Diamagnetism and the Landau bound combined

A particle in the plane has H = Π² + V, where Π = p − A and ħ = 2m = 1. The field curl A is B = 4r² − 2, and V = r⁴/2 − 4r². Enclose its lowest energy E₀ over all angular momenta.

Bounds are rounded outwards (lower ones down, upper ones up). Gaps and percentages come from the rounded numbers as printed.

As [Π₁, Π₂] = iB, Π² − B is a square. By the diamagnetic inequality also Π² ≥ div W − W² for any radial field W, with div W = W′ + W/r. Mixing them in shares θ and 1 − θ gives H ≥ U = V + θB + (1 − θ)(div W − W²).

θ = 1 has U = r⁴/2 − 2, and so E₀ ≥ −2.

θ = 0 with W = 2r²/3 − r has
  U = r⁴/2 − 4r² + (−4r⁴/9 + 4r³/3 − r² + 2r − 2) = r⁴/18 + 4r³/3 − 5r² + 2r − 2
  U + 13/2 = r⁴/18 + 4r³/3 − 5r² + 2r + 9/2 = r(r − 2)²(r/18 + 14/9) + (r − 19/9)² + 7/162 ≥ 0
so E₀ ≥ −13/2 = −6.5.

θ = 3/4 with W = r² has
  U = r⁴/2 − 4r² + (3/4)(4r² − 2) + (1/4)(3r − r⁴) = r⁴/4 − r² + 3r/4 − 3/2
  U + 23/15 = r⁴/4 − r² + 3r/4 + 1/30 = (r − 7/6)²(r²/4 + 7r/12 + 1/48) + r/216 + 43/8640 ≥ 0
so E₀ ≥ −23/15 > −1.54.

Upper bound. Take A azimuthal, of size r³ − r. Radial states see the potential r⁶ − 3r⁴/2 − 3r². Take ψ = (1 + 3r²)φ with φ = e^(−5r²/4), so that ψ′/φ = 7r/2 − 15r³/2. Averaging over the normalized φ², ⟨rⁿ⁺²⟩/⟨rⁿ⟩ = (n + 2)/5, so ⟨r²⟩ = 2/5, ⟨r⁴⟩ = 8/25, ⟨r⁶⟩ = 48/125, ⟨r⁸⟩ = 384/625 and ⟨r¹⁰⟩ = 768/625. Then
  norm = ⟨9r⁴ + 6r² + 1⟩ = 72/25 + 12/5 + 1 = 157/25
  kinetic = ⟨225r⁶/4 − 105r⁴/2 + 49r²/4⟩ = 108/5 − 84/5 + 49/10 = 97/10
  potential = ⟨9r¹⁰ − 15r⁸/2 − 35r⁶ − 39r⁴/2 − 3r²⟩ = 6912/625 − 576/125 − 336/25 − 156/25 − 6/5 = −9018/625
and E₀ ≤ (97/10 − 9018/625)/(157/25) = −5911/7850 < −0.75.

So −1.54 ≤ E₀ ≤ −0.75, a gap of 32% of ⟨Π²⟩ (2.44). Numerically (uncertified) E₀ ≈ −1.016. On the same scale the lower bounds −2.00, −6.50 and −1.54 miss it by 40%, 225% and 21%, and the upper by 11%.